Temple and Lehmann bounds for a harmonic trap with a Gaussian plug in the s wave

In the continuum in three dimensions, H = −½∇² + V(r) (ħ = 1, unit mass), with V(r) = r²/2 + e^(−2r²). Bound the lowest level E with ℓ = 0, using N-term polynomials in r times r e^(−1.25r) or in r² times r e^(−0.4r²) as reduced radial functions. Errors are relative to the kinetic energy.

Bounds are rounded outwards (lower ones down, upper ones up), and Temple's parameter ρ is rounded down. Errors and the gap come from the printed numbers.

Temple's bound, E ≥ ⟨H⟩ − σ²/(ρ − ⟨H⟩) with σ² = ⟨H²⟩ − ⟨H⟩², follows from (H − E)(H − ρ) ≥ 0. It needs a ρ above ⟨H⟩ and no higher than the rest of this sector's spectrum. Interval arithmetic shows V ≥ 0.007 + 0.498002r². That harmonic potential, a constant plus ½[b²r²] with b = 0.998, adds ½[b(4n + 3)] to that constant for n nodes. It therefore has its second level at 0.007 + ½[0.998·7] ≈ 3.500, so take ρ = 3.5. For reference, node counting gives 1.6756377 < E < 1.6756378, with a kinetic energy near 0.671. The tables give the N-term Ritz upper bound, that state's variance and Temple bound, and Lehmann's lower bound. Brackets give errors from the middle of the node count's interval.

For u = r e^(−1.25r), Hu/u = 1.25/r − 0.78125 + 0.5r² + e^(−2r²). ⟨1/r⟩ = 5/4 = 1.25, ⟨r²⟩ = 1.92 and ⟨e^(−2r²)⟩ ≈ 0.226785, so ⟨H⟩ ≈ 1.968035. The square is 1.5625/r² − 1.953125/r + 0.6103515625 + 1.25r − 0.78125r² + 0.25r⁴ + 2.5e^(−2r²)/r − 1.5625e^(−2r²) + r²e^(−2r²) + e^(−4r²), so ⟨H²⟩ ≈ 4.8828 − 2.4414 + 0.6104 + 1.5000 − 1.5000 + 2.3040 + 1.3524 − 0.3544 + 0.0896 + 0.1240 ≈ 6.5674 and σ² ≈ 2.6942. Temple subtracts 2.6942/1.5320 ≈ 1.759.
With u normalized and ru added, the matrices of 1, H and H² are S ≈ [[1, 1.2], [1.2, 1.92]], H ≈ [[1.96803, 2.36123], [2.36123, 5.19763]] and G ≈ [[6.56741, 5.46636], [5.46636, 22.4417]]. From the unrounded entries, Ritz's equation is λ² − 6.89439λ + 9.69524 ≈ 0. Lehmann's bound, the best Temple bound in the span, is the root below ρ of det(G − ρH − λ(H − ρS)), here λ² − 15.5523λ + 8.76336 ≈ 0.
N | Ritz | its σ² | its Temple bound | Lehmann
1 | 1.969 (44%) | 2.694 | 0.20 (220%) | 0.20 (220%)
2 | 1.969 (44%) | 2.69 | 0.21 (218%) | 0.58 (163%)
3 | 1.769 (14%) | 0.740 | 1.341 (50%) | 1.489 (28%)
4 | 1.702 (3.9%) | 0.675 | 1.326 (52%) | 1.581 (14%)
6 | 1.691 (2.3%) | 0.326 | 1.510 (25%) | 1.632 (6.5%)
8 | 1.6772 (0.23%) | 0.101 | 1.621 (8.1%) | 1.664 (1.7%)
At N = 8 (1.8 s), the Ritz state's innermost 1% of probability carries 78% of σ², and its outermost 1% carries 11%.

For u = r e^(−0.4r²), Hu/u = 1.2 + 0.18r² + e^(−2r²). ⟨r²⟩ = 15/8 = 1.875 and ⟨e^(−2r²)⟩ = 2√14/49 ≈ 0.152721, so ⟨H⟩ ≈ 1.690221. The square is 1.44 + 0.432r² + 0.0324r⁴ + 2.4e^(−2r²) + 0.36r²e^(−2r²) + e^(−4r²), so ⟨H²⟩ ≈ 1.440000 + 0.810000 + 0.189844 + 0.366530 + 0.029453 + 0.068041 ≈ 2.90387 and σ² ≈ 0.04702. Temple subtracts 0.04702/1.810 ≈ 0.02598.
Adding r²u gives S ≈ [[1, 1.875], [1.875, 5.85938]], H ≈ [[1.69022, 3.3865], [3.3865, 15.4686]] and G ≈ [[2.90387, 6.65347], [6.65347, 47.5833]]. From the unrounded entries, Ritz's equation is λ² − 5.407066λ + 6.262135 ≈ 0. Lehmann's is λ² − 6.185968λ + 7.532944 ≈ 0.
N | Ritz | its σ² | its Temple bound | Lehmann
1 | 1.6903 (2.2%) | 0.0470 | 1.664 (1.7%) | 1.664 (1.7%)
2 | 1.6804 (0.71%) | 0.0246 | 1.6668 (1.3%) | 1.6669 (1.3%)
3 | 1.6788 (0.47%) | 0.0199 | 1.6678 (1.2%) | 1.6682 (1.1%)
4 | 1.677051 (0.21%) | 0.01141 | 1.6707 (0.74%) | 1.6712 (0.66%)
6 | 1.67591 (0.041%) | 0.00311 | 1.6742 (0.21%) | 1.6742 (0.21%)
8 | 1.675692 (0.0081%) | 0.000801 | 1.67525 (0.058%) | 1.67526 (0.056%)
At N = 8 (70 ms), the Ritz state's innermost 1% of probability carries 12% of σ², and its outermost 1% carries 32%. The node count's ρ = 3.64 would take Lehmann's bound to 1.67535 (0.043%).

With ρ = 3.5, the tables give at best 1.67526 ≤ E ≤ 1.675692, a gap of 0.064%.